Weighted Anderson clusters for the spin-(1, ½, ½) Heisenberg branched chain

Each cell n ∈ ℤ has spins aₙ, bₙ and cₙ of lengths 1, ½ and ½ (ħ = 1), and

H = Σₙ [aₙ·cₙ + cₙ·aₙ₊₁ + aₙ·bₙ].

Bound the ground-state energy per cell, e, by sharing each coupling among its copies in a finite cluster, equally and then optimally.

Gaps and percentage ranges come from the printed, rounded bounds, and the ranges are rounded outwards (lower ends down, upper ends up).

If the translates of K add up to H, then e is at least K's lowest level. All bounds are verified and rounded outwards. On the consecutive sites a₁, b₁, c₁, a₂ (written a₁…a₂), equal shares give

K = a₁·c₁ + c₁·a₂ + a₁·b₁.

For total spin 1, with a₁ + b₁ and a₁ + b₁ + c₁ of lengths (½, 0), (½, 1), (3/2, 1) or (3/2, 2), the matrix is [[−2, √2/2, 0, 0], [√2/2, −7/6, −√2/3, 0], [0, −√2/3, −1/12, √5/4], [0, 0, √5/4, 1/4]]. The sectors of K begin at −(3 + √17)/4 ≈ −1.781 for total spin 0 (2 multiplets), −2.430 for 1 (4), −1.118 for 2 (3) and 1.5 for 3 (1). The lowest is a root of 4λ³ + 8λ² − 5λ − 2. So e ≥ −2.430.

On c₁…a₃, equal shares give

K = a₂·c₂ + (1/2) (c₁·a₂ + c₂·a₃) + a₂·b₂.

The sectors of K begin at −2.4144 for total spin ½ (6 multiplets), −2.140 for 3/2 (7), −0.836 for 5/2 (4) and 1.5 for 7/2 (1). So e ≥ −2.415.

The lowest multiplet has ⟨c₁·a₂⟩ = −0.77 and ⟨c₂·a₃⟩ = −0.69. To first order, moving part of a positive coupling to a copy with a higher mean raises the level. Optimizing and rounding gives

K = a₂·c₂ + 0.25 c₁·a₂ + 0.75 c₂·a₃ + a₂·b₂.

The sectors of K begin at −2.4063 for total spin ½, −2.213 for 3/2, −0.923 for 5/2 and 1.5 for 7/2. So e ≥ −2.407.

Matrix-product states of bond dimension χ give e ≤ −2.160 (χ = 2), −2.262 (χ = 4), −2.275 (χ = 8) and −2.277 (χ = 16 to 48). For 10 of the 22 clusters tried, picked by their results, the table has the lower bound with equal shares, that level's total spin, and the bound with optimized shares. A gap is the distance to −2.277 as a fraction of |e| ≈ 2.277.

cluster | spins | states | equal shares | total spin | gap | optimized | gap | time
a₁…a₂ | 4 | 36 | −2.430 | 1 | 6.7% | −2.430 | 6.7% | 0.01 s
a₁…b₂ | 5 | 72 | −2.406 | ½ | 5.7% | −2.406 | 5.7% | 0.01 s
b₁…a₃ | 6 | 144 | −2.415 | degenerate | 6.1% | −2.406 | 5.7% | 0.02 s
a₁…a₃ | 7 | 432 | −2.371 | 1 | 4.1% | −2.337 | 2.6% | 0.07 s
c₁…a₄ | 8 | 864 | −2.364 | ½ | 3.8% | −2.332 | 2.4% | 0.08 s
b₁…a₄ | 9 | 1728 | −2.364 | degenerate | 3.8% | −2.332 | 2.4% | 0.2 s
b₁…b₄ | 10 | 3456 | −2.385 | ½ | 4.7% | −2.332 | 2.4% | 0.2 s
c₁…c₄ | 10 | 3456 | −2.377 | ½ | 4.4% | −2.313 | 1.6% | 0.2 s
a₁…a₄ | 10 | 5184 | −2.345 | 1 | 3.0% | −2.310 | 1.4% | 0.3 s
c₁…a₅ | 11 | 10368 | −2.342 | ½ | 2.9% | −2.308 | 1.4% | 0.5 s

So −2.308 ≤ e ≤ −2.277. The lower bound comes from the row c₁…a₅, whose shares are listed below. Optimized, a₁…a₃ already beats the −2.342 of eleven spins with equal shares. The cluster b₁…b₄, which cuts a₁·c₁, a₁·b₁ on the left and a₄·c₄ on the right, leaves an optimized gap of 0.055, which is 1.7 times the 0.033 of a₁…a₄, which cuts c₀·a₁ on the left and a₄·c₄, a₄·b₄ on the right. On c₁…a₄ optimizing gains 0.032. With the rest kept equal, reweighting aₙ·cₙ alone recovers under 0.1% of the unrounded gain; cₙ·aₙ₊₁ alone, 81%; aₙ·bₙ alone, 2% (separate gains need not add up).

On c₁…a₅, the rounded shares below, listed from left to right, prove e ≥ −2.308. At the optimum, some state of the lowest level gives all copies of a term one mean. The means are uncertified.

term | copies' means at equal shares | new shares | common mean at the optimum | trial state
aₙ·cₙ | −0.68, −0.73, −0.68 | 0.23, 0.5, 0.27 | −0.682 | −0.669
cₙ·aₙ₊₁ | −0.85, −0.63, −0.61, −0.75 | 0.03, 0.38, 0.46, 0.13 | −0.683 | −0.672
aₙ·bₙ | −0.92, −0.94, −0.95 | 0.1, 0.49, 0.41 | −0.942 | −0.937

The classical energy is −1.5, so fluctuations deepen it by 51.8 to 53.9%. Linear spin-wave theory gives −2.1967, above [−2.308, −2.277].

With coupling J on aₙ·bₙ, the cluster c₁…a₃ has these rounded best shares. The upper bounds use χ ≤ 16.

J | equal-share bound | shares of cₙ·aₙ₊₁ | e ≥ | e ≤
0.25 | −1.767 | 0, 1 | −1.712 | −1.617
0.5 | −1.963 | 0.25, 0.75 | −1.934 | −1.823
1.5 | −2.894 | 0.375, 0.625 | −2.892 | −2.753
2 | −3.382 | 0.45, 0.55 | −3.382 | −3.238